Barta bounds for the 4dπ level of FH⁹⁺ at R = 0.8

An electron in ℝ³ has H = −½Δ − 9/r_A − 1/r_B in atomic units, with A and B fixed 0.8 apart. With ξ = (r_A+r_B)/0.8 and η = (r_B−r_A)/0.8, 4dπ is ρe^(iφ)f(ξ)g(η), in cylindrical ρ and φ, where f has one node and g has one node. We enclose its energy E without any integral.

Bounds are rounded outwards (lower ones down, upper ones up). Gaps come from the printed bounds.

For E = −(25/8)p², 2r_Ar_B(H−E) acts on fg as the sum of
X = −(ξ²−1)∂² − 4ξ∂ + p²(ξ²−1) − 8ξ and Y = −(1−η²)∂² + 4η∂ + p²(1−η²) − 6.4η.
X's second eigenvalue α and Y's second β grow with p and cancel at 4dπ, so α + β ≥ 0 at some p proves E ≥ −(25/8)p². Barta's inequality, applied between the nodes, keeps them within the ranges of Xf/f and Yg/g for trial functions with the right numbers of nodes. These ratios have poles unless Xf and Yg vanish at the nodes.

From below, take p = 1.003, t = (ξ−1)/(ξ+1) in [0,1), and f = (ξ+1)^(1.99) e^(−1.003ξ)h(t). Then Xf/f has the term (2.006×3.99 − 8)ξ ≥ 0.00394, and the rest is −7.9719 − 5.9501t − [t(1−t)²h″ + (2 − 2.032t − 3.98t²)h′]/h. Put h = (t−0.51)exp(∫v dt) with v ≈ 0.2920, which makes Xf vanish at 0.51. That makes the rest
−4.6344 − 0.5917t + 0.7488t² − 0.0853t³,
whose turning and end values are −4.6344 at t = 0, −4.7572 at 0.43 and −4.5627 at 1. Adding the ξ term's 0.00394, α ≥ −4.754.
Put g = (η−0.43)exp(∫v dη) with v = ℓ + (η−0.43)(−0.02), where ℓ ≈ 1.0551 has the least degree that makes Yg vanish at 0.43. Then Yg/g = 1.0060 − 6.4η − 1.0060η² − (1−η²)(1.1114 − 0.0425η + 0.0004η²) + 4η(1.0637 − 0.02η) − (−4.9474 − 2.1102η + 0.04η²), the last bracket coming from differentiating the factor (η−0.43). That is
4.8420 + 0.0075η − 0.0150η² − 0.0425η³ + 0.0004η⁴,
whose turning and end values are 4.8625 at η = −1, 4.8393 at −0.38, 4.8426 at 0.15 and 4.7923 at 1. So β ≥ 4.792, α + β ≥ 0.038, and E ≥ −(25/8)(1.003)² ≥ −3.144. Here and below, coefficients are shown rounded, but each step and value uses the exact ones.

From above, take p = 0.985, and f = (ξ+1)^(2.06) e^(−0.985ξ)h(t). Then Xf/f has the term (1.97×4.06 − 8)ξ ≤ −0.0018, and the rest is −8.178 − 6.304t − [t(1−t)²h″ + (2 − 1.82t − 4.12t²)h′]/h. Put h = (t−0.523)exp(∫v dt) with v ≈ 0.331, which makes Xf vanish at 0.523. That makes the rest
−5.016 − 0.713t + 0.921t² − 0.110t³,
whose turning and end values are −5.016 at t = 0, −5.161 at 0.42 and −4.917 at 1. Adding the ξ term's −0.0018, α ≤ −4.91.
Put g = (η−0.43)exp(∫v dη) with v = ℓ + (η−0.43)(−0.03), where ℓ ≈ 1.055 has the least degree that makes Yg vanish at 0.43. Then Yg/g = 0.970 − 6.4η − 0.970η² − (1−η²)(1.111 − 0.064η + 0.0009η²) + 4η(1.068 − 0.03η) − (−4.967 − 2.110η + 0.06η²)
= 4.827 + 0.046η − 0.041η² − 0.064η³ + 0.0009η⁴,
whose turning and end values are 4.805 at η = −1, 4.797 at −0.74, 4.836 at 0.32 and 4.769 at 1. So β ≤ 4.84, α + β ≤ −0.07, and E ≤ −(25/8)(0.985)² ≤ −3.031.

At p = 1.003, α's floor −4.754 becomes −5.72 with the node 0.51 at 0.5 and −5.24 with the node 0.51 at 0.52. At p = 1.003, β's floor 4.792 becomes 3.55 with the node 0.43 at 0.38, 3.99 with the node 0.43 at 0.48 and 4.788 without the coefficient −0.02. Without (ξ+1)^(1.99), Xf/f would fall like −3.988ξ and give no bound.

Tuning p, the nodes and the polynomials in the two exponents, of the listed degrees in t and η, gives these bounds on E. It starts from a fit to the finite-difference results below. The slack is how far the floors lie under α and β at the true p.
degrees | lower | upper | gap/(−E) | slack under α, β | time
1, 1 | −3.132 | −3.049 | 2.7% | 0.03, 0.04 | 70 ms
1, 2 | −3.123 | −3.075 | 1.5% | 0.03, 0.005 | 80 ms
2, 3 | −3.1138 | −3.1109 | 0.093% | 0.004, 0.0007 | 90 ms
2, 4 | −3.1137 | −3.1113 | 0.077% | 0.004, 0.0001 | 90 ms
3, 5 | −3.11250 | −3.11231 | 0.0061% | 0.0001, 8×10⁻⁶ | 90 ms
4, 7 | −3.1124742 | −3.1124667 | 0.00024% | 2×10⁻⁵, <10⁻⁶ | 0.1 s

Finite differences, uncertified, give E ≈ −3.11247 and α = −β ≈ −4.827, with f vanishing at t ≈ 0.513 and g vanishing at η ≈ 0.431.